The ⁵D terms of g¹² with Coulomb repulsion in a trap: a test of Hund's first rule by pair counting

Twelve electrons occupy the 18 states of one l = 4 shell, without spin–orbit coupling. With n_λ the number of pairs of orbital angular momentum λ,
H = 100 n₀ + 37 n₁ + 25 n₂ − 2 n₃ − 5 n₄ − 21 n₅ − 14 n₆ − 21 n₇ + 26 n₈,
scaled and rounded from Coulomb repulsion between nodeless oscillator orbitals, less its monopole part. Bound E, the lowest of the eight ⁵D terms, and compare it with the term that Hund's rules pick.

Bounds are rounded outwards (lower ones down, upper ones up). Gaps and percentages come from the printed numbers.

Hund's term ⁷M occurs once and contains the determinant with m = 4, …, −4 up and m = 4, 3, 2 down. That has n₀ = 1/3, n₁ = 4, n₂ = 5/3, n₃ = 28/3, n₄ = 3, n₅ = 599/39, n₆ = 13/3, n₇ = 290/13 and n₈ = 17/3, so E(⁷M) = −515.

Minimizing ⟨H⟩ over mean n_λ ≥ 0, under conditions that every state obeys, bounds E from below. Of the 66 pairs, spin 2 makes Y = n₁ + n₃ + n₅ + n₇ = S(S + 1)/2 + 3·12·10/8 = 48 triplets. L = 2 fixes X = 2 n₁ + 6 n₂ + 12 n₃ + 20 n₄ + 30 n₅ + 42 n₆ + 56 n₇ + 72 n₈ at 6 + 12·10·20 = 2406. So E ≥ −1260.0, at n₅ = 519/13, n₆ = 18 and n₇ = 105/13. The squares of the charge and spin multipoles of rank k ≤ 8 can't be negative: G_k = 12 + 2 Σ R_k n_λ ≥ 0 and G′_k = 36 + 2 (Σ_(λ odd) − 3 Σ_(λ even)) R_k n_λ ≥ 0, with the 6j symbol R_k = 9(−1)^λ{4 4 λ; 4 4 k}. The six holes form pairs too. In a channel of w = 2λ + 1 (singlet) or 3(2λ + 1) (triplet) states, reordering the operators counts h_λ = n_λ + w(1 − 2·12/18) ≥ 0 of them, so n₀ ≥ 1/3, n₁ ≥ 3, n₂ ≥ 5/3, n₃ ≥ 7, n₄ ≥ 3, n₅ ≥ 11, n₆ ≥ 13/3, n₇ ≥ 15 and n₈ ≥ 17/3. With v particles unpaired (the seniority), the quasi-spin Casimir gives n₀ = (12 − v)(8 − v)/36. The levels divide into 2 with v = 4 and 6 with v = 6, so n₀ ≤ 8/9.

Each step imposes the violated condition that raises the bound most. Only the closest runners-up are named, and bounds come from the unrounded minima.
1. G₂ = 12 + (1540 n₀ + 1309 n₁ + 883 n₂ + 334 n₃ − 230 n₄ − 665 n₅ − 791 n₆ − 392 n₇ + 784 n₈)/770 is −45.1 there. Imposing G₂ ≥ 0 gives E ≥ −736.0, at n₂ = 347/98, n₃ = 377/28, n₄ ≈ 14.46 and n₇ = 967/28. In its place, n₈ ≥ 17/3 would give −1033.4, n₁ ≥ 3 would give −1086.0 and G′₆ (which was −21) would give −1105.9.
2. G₄ = 12 + (2002 n₀ + 1001 n₁ − 299 n₂ − 949 n₃ − 467 n₄ + 581 n₅ + 721 n₆ − 784 n₇ + 196 n₈)/1001 is −35.6 there. Imposing G₄ ≥ 0 gives E ≥ −558.6, at n₂ ≈ 15.32, n₅ ≈ 21.71, n₆ = 2/25, n₇ ≈ 26.29 and n₈ ≈ 2.60. In its place, n₈ ≥ 17/3 would give −637.6, n₅ ≥ 11 would give −649.8 and G′₇ (which was −18) would give −677.7.
3. Imposing n₀ ≥ 1/3 gives E ≥ −543.8, at n₀ = 1/3, n₂ ≈ 15.09, n₅ ≈ 21.09, n₆ = 1/3, n₇ ≈ 26.91 and n₈ ≈ 2.25. In its place, G₆ (which was −25) would give −545.0.
4. G₆ = 12 + (2860 n₀ − 143 n₁ − 1469 n₂ + 442 n₃ + 1030 n₄ − 1205 n₅ + 601 n₆ − 152 n₇ + 16 n₈)/1430 is −23.3 there. Imposing G₆ ≥ 0 gives E ≥ −531.1, at n₀ = 1/3, n₂ ≈ 4.38, n₃ ≈ 14.28, n₅ ≈ 16.34, n₆ ≈ 7.06, n₇ ≈ 17.38 and n₈ ≈ 6.22. In its place, G′₂ (which was −56) would give −532.1.
5. Imposing n₁ ≥ 3 gives E ≥ −527.7, at n₀ = 1/3, n₁ = 3, n₂ ≈ 6.29, n₃ ≈ 9.18, n₅ ≈ 11.80, n₆ ≈ 8.86, n₇ ≈ 24.01 and n₈ ≈ 2.51. In its place, G₇ (which was −6.5) would give −528.9.
6. Imposing n₈ ≥ 17/3 gives E ≥ −522.6, at n₀ = 1/3, n₁ = 3, n₂ ≈ 2.58, n₃ ≈ 5.97, n₄ ≈ 9.42, n₅ ≈ 18.05, n₇ ≈ 20.98 and n₈ = 17/3. In its place, G₃ (which was −9.4) would give −525.5.
7. Imposing n₆ ≥ 13/3 gives E ≥ −521.0, at n₀ = 1/3, n₁ = 3, n₂ ≈ 1.12, n₃ ≈ 10.40, n₄ ≈ 6.54, n₅ ≈ 15.00, n₆ = 13/3, n₇ ≈ 19.60 and n₈ = 17/3. In its place, G₅ (which was −7.6) would give −521.3.
8. Imposing n₂ ≥ 5/3 gives E ≥ −515.7, at n₀ = 1/3, n₁ = 3, n₂ = 5/3, n₃ ≈ 9.83, n₄ = 6, n₅ ≈ 15.68, n₆ = 13/3, n₇ ≈ 19.49 and n₈ = 17/3.
Now all 25 hold. The linear program's multipliers give a certificate, in which no term after the first is negative in this sector. Using Σ n_λ = 66,
H = −68065/132 + (665/54) G₂ + (220/3) h₀ + (239/11) h₁ + (776/33) h₈ + (11/3) h₆ + (325/33) h₂ − (81/11) (Y − 48) − (133/792) (X − 2406) ≥ −68065/132.

The best ⁵D vector in 84 determinants, with n_λ ≈ 0.38, 3.83, 1.99, 9.86, 3.99, 15.15, 5.89, 19.15, 5.74, gives E ≤ −464.1. Its excess of 51.6 over −515.7 comes from the certificate's terms (multiplier times value in the unrounded state), led by (665/54)·1.59 for G₂ (38%), (239/11)·0.831 for h₁ (35%), (11/3)·1.56 for h₆ (11%), (325/33)·0.326 for h₂ (6%) and (220/3)·0.0419 for h₀ (6%). The linear program (8 ms) leaves a gap of 101% of 50.9, that vector's distance to ⁷M. For O cubic in the fermion operators, O†O + OO† ≥ 0 has no three-body part. These T1 and T2 conditions (0.1 s) raise the bound to −488.7 (gap 48%).
So 26.3 ≤ E − E(⁷M) ≤ 50.9, with the lower bound from the run with T1 and T2, whose own certificate isn't printed. The ⁵D terms obey Hund's first rule, though the linear program alone can't show it.

Lower and upper bounds on the lowest term of each of these types, measured from ⁷M:
term | how many | linear program | + T1, T2 | at most
⁵S | 2 | 0.3 | 28.3 | 74.3
⁵P | 3 | 0.0 | 27.3 | 56.0
⁵D | 8 | −0.7 | 26.3 | 50.9
⁵F | 7 | −1.7 | 25.1 | 55.6
⁵G | 10 | −3.0 | 23.5 | 47.1
⁵H | 9 | −4.7 | 21.4 | 42.8
⁵I | 10 | −6.7 | 19.0 | 42.2
⁵K | 8 | −7.1 | 16.2 | 38.2
⁵L | 8 | −7.5 | 13.0 | 38.6